Building a superpotential for the Gaussian-screened Coulomb potential in two dimensions, one function at a time

In the continuum in two dimensions, H = −½∇² + V(r) in atomic units, with V(r) = −e^(−0.005r²)/r. Bound the lowest level E with m = 0 and with |m| = 2 by factorizing H. Errors are relative to the binding energy.

Bounds are rounded outwards (lower ones down, upper ones up). Errors come from the printed numbers, unless stated otherwise; those marked "under" are worst cases, rounded up.

For m = 0 and any φ(r), let A = d/dr − 1/(2r) + φ. On reduced radial functions H = ½A†A + L, where L = V + ½(φ′ + φ/r − φ²), so E ≥ inf L (Barta), as A†A ≥ 0. If the solution of Au = 0 has a finite norm and energy, it gives the upper bound ⟨L⟩. Maximizing inf L is a convex problem. Of 27 candidate terms, each step adds the one that does best and can be rounded and proved in interval arithmetic, with near ties going to the shorter formula. A few of the others, picked by rank, are compared with it, using unrounded and uncertified optima. The tables give each step's bounds, L at a few radii, and the time to round and prove the lower bound. Errors are measured from the middle of the node count's interval.

1. Alone, a constant leaves an error of 0.12%. Using 1/(2 + r) instead would make it 180 times as large, and using e^(−0.5r) instead would make it 200 times as large. With φ = 2, L = 1/r − 2 − e^(−0.005r²)/r ≥ −2, tightest at r = 0 and ∞. Here u = √r exp(−2r).
2. Adding 1/(2 + r) removes 36% of the error. That gain would be 98% as large with e^(−0.5r), under 1% with 1/r and under 1% with r e^(−4r²). With φ = 1.9995 + 0.002/(2 + r), L = 0.99975/r − 1.999000125 − e^(−0.005r²)/r + 0.001/(r(2 + r)) − 0.003999/(2 + r) − 0.001002/(2 + r)² ≥ −1.9991, tightest at r ≈ 0.20 and ∞. Here u = √r (2 + r)^(−0.002) exp(−1.9995r).
3. Adding r/(4 + r²) removes 92% of the error. That gain would be 99% as large with r e^(−0.25r²), 66% with e^(−2r) and under 1% with 1/√r. With φ = 1.998 + 0.00402/(2 + r) + 0.0131r/(4 + r²), L = 0.999/r − 1.996002 − e^(−0.005r²)/r + 0.00201/(r(2 + r)) − 0.00803196/(2 + r) + 0.0131/(4 + r²) − 0.0261738r/(4 + r²) − 0.0020180802/(2 + r)² − 0.000052662r/((2 + r)(4 + r²)) − 0.013185805r²/(4 + r²)² ≥ −1.99763, tightest at r ≈ 0.082 and 0.60.
4. Adding r e^(−0.25r²) removes 40% of the error. That gain would be 80% as large with 1/r. With φ = 1.996 + 0.00805/(2 + r) + 0.053r/(4 + r²) − 0.00906r e^(−0.25r²), φ′ = −0.00805/(2 + r)² − 0.053(2 + r)(r − 2)/(4 + r²)² + 0.00453(r² − 2)e^(−0.25r²) and L ≥ −1.99758, tightest at r ≈ 0.10 and 0.61.

A validated node count gives −1.99750583 < E < −1.99750582.
step | lower | error | upper | error | L(0.03) | L(0.17) | L(0.42) | L(0.84) | L(2) | time
1 | −2 | 0.12% | −1.9975046 | 0.000061% | −1.9999 | −1.9992 | −1.9979 | −1.9958 | −1.9901 | 4 ms
2 | −1.9991 | 0.080% | −1.99750492 | 0.000045% | −1.9930 | −1.9990 | −1.9983 | −1.9962 | −1.9902 | 30 ms
3 | −1.99763 | 0.0062% | −1.997505744 | 4.1×10⁻⁶% | −1.99755 | −1.99759 | −1.99760 | −1.99755 | −1.99422 | 60 ms
4 | −1.99758 | 0.0037% | −1.997505816 | under 8×10⁻⁷% | −1.997396 | −1.997562 | −1.997554 | −1.997515 | −1.996739 | 0.1 s

Refitting without one term multiplies the final unrounded error by 380 (a constant), 34 (1/(2 + r)), 1.7 (r/(4 + r²)) and 1.6 (r e^(−0.25r²)).

For |m| = 2, L = V + ½(φ′ + 5φ/r − φ²).

1. Alone, 1/(20 + r) leaves an error of 24%. Using e^(−0.05r) instead would make it 1.2 times as large, and using 1/√r instead would make it 2.2 times as large. With φ = 11/(20 + r), L = −e^(−0.005r²)/r + 27.5/(r(20 + r)) − 66/(20 + r)² ≥ −0.0622, tightest at r ≈ 5.1. Here u = r^(5/2) (20 + r)⁻¹¹.
2. Adding r e^(−0.0025r²) removes 97% of the error. That gain would be about as large with r/√(100 + r²). With φ = 8.35/(20 + r) + 0.0227r e^(−0.0025r²), L = 0.0681e^(−0.0025r²) − 0.00005675r²e^(−0.0025r²) − e^(−0.005r²)/r − 0.000257645r²e^(−0.005r²) + 20.875/(r(20 + r)) − 0.189545r e^(−0.0025r²)/(20 + r) − 39.03625/(20 + r)² ≥ −0.05071, tightest at r ≈ 4.1. Here u = r^(5/2) (20 + r)^(−8.35) exp(4.54e^(−0.0025r²)).
3. Adding r e^(−0.05r) removes 78% of the error. That gain would be 90% as large with e^(−0.1r). With φ = 8.02/(20 + r) + 0.0065r e^(−0.0025r²) + 0.02275r e^(−0.05r), φ′ = −8.02/(20 + r)² + 0.0000325(200 − r²)e^(−0.0025r²) + 0.0011375(20 − r)e^(−0.05r) and L ≥ −0.050431, tightest at r ≈ 7.8.

A validated node count gives −0.05035435 < E < −0.05035434.
step | lower | error | upper | error | L(2) | L(4) | L(6.3) | L(9.4) | L(20) | time
1 | −0.0622 | 24% | −0.0475 | 5.7% | −0.0015 | −0.0589 | −0.0596 | −0.0452 | −0.0136 | 9 ms
2 | −0.05071 | 0.71% | −0.050340 | 0.028% | −0.04719 | −0.05070 | −0.05048 | −0.05066 | −0.03718 | 30 ms
3 | −0.050431 | 0.15% | −0.0503524 | 0.0039% | −0.050342 | −0.050412 | −0.050416 | −0.050392 | −0.04491 | 60 ms

At step 3 the dual optimum (uncertified), the lowest-energy distribution that these terms can't rule out, puts probabilities 0.22 and 0.78 at r ≈ 2.92 and 7.56. Its ⟨r⟩ ≈ 6.54 and ⟨V⟩ ≈ −0.150 compare with the true 6.68 and −0.150.

These factorizations alone put the excitation energy between 1.94707 and 1.94723.